A wire network of six cells at flux 1/10 per square

1 · ·
2 3 ·
4 5 6

Equal digits mark the unit squares of one cell, and thin wires follow the cells' outlines. With f = 1/10 flux quanta per square, bound the lowest eigenvalue λ of (−i d/ds − a)², where a is the vector potential along a wire and junctions are Kirchhoff. In a superconductor, λ sets the Little–Parks shift of Tc.

Bounds are rounded outwards (lower ones down, upper ones up). Percentages come from the printed bounds.

From the picture's lower left corner, the junctions are at A(0, 2), B(1, 2), C(0, 1), D(1, 1), E(2, 1), F(1, 0), G(2, 0). A ring of length P whose flux is δ from an integer costs at least (2πδ/P)². Share out each wire's kinetic energy among rings:

cells enclosed | wires | P | flux | level | share | share×level ≥
1 | AB AB′ | 4 | 1/10 | π²/400 | 1/2 | 0.0123
3 | BD BE DE | 4 | 1/10 | π²/400 | 1/2 | 0.0123
4 | CD CF DF | 4 | 1/10 | π²/400 | 1/2 | 0.0123
6 | EG EG′ | 4 | 1/10 | π²/400 | 1/2 | 0.0123
1, 2, 3, 5 | AB′ AC BE CD DF EG FG | 10 | 2/5 | 4π²/625 | 1/2 | 0.0315
2, 4, 5, 6 | AB AC BD CF DE EG′ FG | 10 | 2/5 | 4π²/625 | 1/2 | 0.0315

No wire's shares may exceed 1 in all, and each wire collects share×level from every ring through it. The phase θ is for later.

wire | cells beside it | ℓ | θ = 2πf∫x dy | share used | cost per probability
AB | 1, 2 | 1 | 0 | 1 | 0.0123 + 0.0315 = 0.0438
AB′ | 1 | 3 | −π/5 | 1 | 0.0123 + 0.0315 = 0.0438
AC | 2 | 1 | 0 | 1 | 0.0315 + 0.0315 = 0.0630
BD | 2, 3 | 1 | −π/5 | 1 | 0.0123 + 0.0315 = 0.0438
BE | 3 | 2 | −2π/5 | 1 | 0.0123 + 0.0315 = 0.0438
CD | 2, 4 | 1 | 0 | 1 | 0.0123 + 0.0315 = 0.0438
CF | 4 | 2 | 0 | 1 | 0.0123 + 0.0315 = 0.0438
DE | 3, 5 | 1 | 0 | 1 | 0.0123 + 0.0315 = 0.0438
DF | 4, 5 | 1 | −π/5 | 1 | 0.0123 + 0.0315 = 0.0438
EG | 5, 6 | 1 | −2π/5 | 1 | 0.0123 + 0.0315 = 0.0438
EG′ | 6 | 3 | −3π/5 | 1 | 0.0123 + 0.0315 = 0.0438
FG | 5 | 1 | 0 | 1 | 0.0315 + 0.0315 = 0.0630

The cheapest wire bounds the whole, so λ ≥ 0.0438, set by AB, AB′, BD, BE, CD, CF, DE, DF, EG and EG′. From above, London's trial state has constant modulus. If its phase winds (0, 0, 0, 0, 0, 0) times around the cells, its loop currents 2πj obey Kirchhoff's equations, with lengths as resistances and winding − flux as the source:

4j₁ − j₂ = −1/10
−j₁ + 4j₂ − j₃ − j₄ = −1/10
−j₂ + 4j₃ − j₅ = −1/10
−j₂ + 4j₄ − j₅ = −1/10
−j₃ − j₄ + 4j₅ − j₆ = −1/10
−j₅ + 4j₆ = −1/10

Thus j = (−18, −28, −25, −25, −28, −18)/440, and Σj×(right side) = 71/2200. Times 4π², over the total length 18, this gives λ ≤ 0.07079. The windings (0, 0, 0, 1, 0, 0) give the next-lowest value, 0.4696.

Solving on each wire gives an exact count. The levels below k² number Σ⌊kℓ/π⌋ plus the negative pivots of the Hermitian matrix with diagonal Σ cot kℓ and off-diagonals −Σexp(iθ)/sin kℓ.

Here every kℓ is below π, so only the pivots count.

k | pivots, A to G | count
0.2643 | 8.38, 7.06, 6.60, 9.24, 6.80, 4.85, 0.0010 | 0
0.2644 | 8.37, 7.06, 6.60, 9.23, 6.79, 4.85, −0.0026 | 1

The count gives 0.069854 ≤ λ ≤ 0.069908. The rings reach 63% of that upper bound, and London's exceeds it by 1.3%.

The three methods at this and other fields:

flux f | rings' bound, best shares | λ | London's bound | windings
1/12 | 0.0304 | 0.0487 to 0.0488 | 0.0492 | (0, 0, 0, 0, 0, 0)
1/10 | 0.0439 | 0.069854 to 0.069908 | 0.0708 | (0, 0, 0, 0, 0, 0)
1/6 | 0.111 | 0.187 to 0.188 | 0.197 | (0, 0, 0, 0, 0, 0)
1/4 | 0.177 | 0.305 to 0.306 | 0.436 | (0, 0, 0, 0, 1, 0)
1/3 | 0.143 | 0.408 to 0.409 | 0.521 | (0, 1, 0, 0, 1, 0)
5/12 | 0.248 | 0.428 to 0.429 | 0.498 | (0, 1, 0, 0, 1, 0)
1/2 | 0.312 | 0.497 to 0.498 | 0.574 | (0, 1, 0, 0, 1, 0)